Bounds on Be₂Li⁹⁺ (isosceles triangle with apex angle 90°, R = 0.5 bohr) carried over from other molecules

Two electrons move in the continuum around fixed nuclei: Be(1) and Be(2) are each a distance R from Li, at an angle of 90°, where R = 0.5. In atomic units Ĥ = h₁ + h₂ + 1/r₁₂, with h = −∇²/2 − 4/r_Be(1) − 3/r_Li − 4/r_Be(2). Energies omit the nuclear repulsion, 2·12/0.5 + 16/0.707 ≈ 70.63. The point group is C2v, with Be(1) at (0, 0.35, −0.10), Li at (0, 0, 0.26) and Be(2) at (0, −0.35, −0.10). How well do certified results for other charges and sizes bound the energy E of its lowest singlet and triplet, with no new integral?

Bounds are rounded outwards (lower ones down, upper ones up), with L/κ and its weighted sum rounded down and the cost of missing charge up. Percentages come from the printed numbers.

Let another molecule have the certified lower bound L, and fit on some of these centres when enlarged κ times. Scaling gives κT − ΣZ/r + 1/r₁₂ ≥ L/κ with its charges Z, where T is the kinetic energy. Averaging over equivalent placings shares those charges out. From a library of solved molecules of comparable charge and size, a linear program picks some, with weights w that use no more repulsion than Ĥ has (Σw ≤ 1), and leave a share t = 1 − Σwκ ≥ 0 of T. If charges totalling z are missing once w is rounded down, they and tT are bounded like a hydrogenic atom, which costs z²/t for singlets and 5z²/(8t) for triplets. Then E is at least Σ wL/κ less that cost. Each row names a molecule, its charges and the centres that it is put on, and κ is the first two centres' distance here over that in the molecule (rounded up if irrational).

singlets of diatomics | L | κ | Z at Be(1) | Z at Li | L/κ | w
Be₂⁶⁺ (4, 4) on Be(1), Be(2) | −23.854 | 0.707107/1 ≈ 0.70711 | 4 | 0 | −33.735 | 0.195
BBe⁷⁺ (5, 4) on Li, Be(1) | −37.206 | 0.5/0.6 = 5/6 | 2 | 5 | −44.648 | 0.247
B₂⁸⁺ (5, 5) on Be(1), Li | −43.009 | 0.5/0.6 = 5/6 | 2.5 | 5 | −51.611 | 0.352
F₂¹⁶⁺ (9, 9) on Be(1), Be(2) | −131.180 | 0.707107/0.4 ≈ 1.76777 | 9 | 0 | −74.207 | 0.204
weighted sum |  | 299303459/300000000 | 3.99 | 2.995 | −50.9117 | 0.998

With z = 2·0.01 + 0.005 and t = 696541/300000000, E ≥ −50.9117 − 0.2692 = −51.1809.

singlets of up to three centres | L | κ | Z at Be(1) | Z at Li | L/κ | w
Li₂He⁶⁺ (3, 2, 3) on Be(1), Li, Be(2) | −23.899 | 0.5/0.6 = 5/6 | 3 | 2 | −28.679 | 0.3
Li₂He⁶⁺ (3, 2, 3) on Be(1), Li, Be(2) | −17.577 | 0.5/1 = 0.5 | 3 | 2 | −35.154 | 0.1
Be₂H⁷⁺ (4, 1, 4) on Be(1), Li, Be(2) | −32.285 | 0.5/0.5 = 1 | 4 | 1 | −32.285 | 0.2
B₃¹³⁺ (5, 5, 5) on Be(1), Li, Be(2) | −77.220 | 0.5/0.4 = 1.25 | 5 | 5 | −61.776 | 0.4
weighted sum |  | 1 | 4 | 3 | −43.2865 | 1

No charge is missing, so E ≥ −43.2865. From above, the library's best singlet trial function for this shape, that of Li₂He⁶⁺ (3, 2, 3) on Be(1), Li, Be(2), with κ = 5/6, has T ≤ 9.847, 1/r₁₂ ≤ 1.746 and Σ1/r ≥ 4.414 at Be(1)/Be(2) and 4.503 at Li, so E ≤ 9.847/(5/6)² + (1.746 − 8·4.414 − 3·4.503)/(5/6) ≤ −42.310.

triplets of diatomics | L | κ | Z at Be(1) | Z at Li | L/κ | w
Be₂⁶⁺ (4, 4) on Be(1), Be(2) | −22.842 | 0.707107/1 ≈ 0.70711 | 4 | 0 | −32.304 | 0.14
BBe⁷⁺ (5, 4) on Li, Be(1) | −32.201 | 0.5/0.6 = 5/6 | 2 | 5 | −38.642 | 0.6
O₂¹⁴⁺ (8, 8) on Be(1), Be(2) | −88.981 | 0.707107/0.6 ≈ 1.17852 | 8 | 0 | −75.503 | 0.099
F₂¹⁶⁺ (9, 9) on Be(1), Be(2) | −121.875 | 0.707107/0.4 ≈ 1.76777 | 9 | 0 | −68.943 | 0.16
weighted sum |  | 0.99851208 | 3.992 | 3 | −46.2135 | 0.999

With z = 2·0.008 and t = 0.00148792, E ≥ −46.2135 − 0.1076 = −46.3211.

triplets of up to three centres | L | κ | Z at Be(1) | Z at Li | L/κ | w
Li₂He⁶⁺ (3, 2, 3) on Be(1), Li, Be(2) | −20.828 | 0.5/0.6 = 5/6 | 3 | 2 | −24.994 | 2/9
Li₃⁷⁺ (3, 3, 3) on Be(1), Li, Be(2) | −21.798 | 0.5/0.8 = 0.625 | 3 | 3 | −34.877 | 4/27
Be₂H⁷⁺ (4, 1, 4) on Be(1), Li, Be(2) | −28.796 | 0.5/0.5 = 1 | 4 | 1 | −28.796 | 7/27
B₃¹³⁺ (5, 5, 5) on Be(1), Li, Be(2) | −67.230 | 0.5/0.4 = 1.25 | 5 | 5 | −53.784 | 10/27
weighted sum |  | 1 | 4 | 3 | −38.1069 | 1

No charge is missing, so E ≥ −38.1069. From above, the library's best triplet trial function for this shape, that of Li₂He⁶⁺ (3, 2, 3) on Be(1), Li, Be(2), with κ = 5/6, has T ≤ 12.773, 1/r₁₂ ≤ 1.164 and Σ1/r ≥ 4.541 at Be(1)/Be(2) and 3.757 at Li, so E ≤ 12.773/(5/6)² + (1.164 − 8·4.541 − 3·3.757)/(5/6) ≤ −37.328.

Solving this system directly shows the losses. In brackets is each bound's distance from the direct upper bound, relative to the ionization energy (the ion's ground energy, from a separate trial function, less this level's upper bound: −22.442 + 42.539 = 20.097 for ¹A₁, −22.442 + 37.579 = 15.137 for ³B₂):

spin | direct enclosure | direct, without electron repulsion | carried lower bounds | carried upper bound
singlet | [−42.5391400, −42.5391042] | −44.896 (12%) | −51.1809 (43%), −43.2865 (3.7%) | −42.310 (1.1%)
triplet | [−37.5791067, −37.5790715] | −39.097 (10%) | −46.3211 (58%), −38.1069 (3.5%) | −37.328 (1.7%)

The carried bounds alone put the triplet at least 4.2031 above the singlet.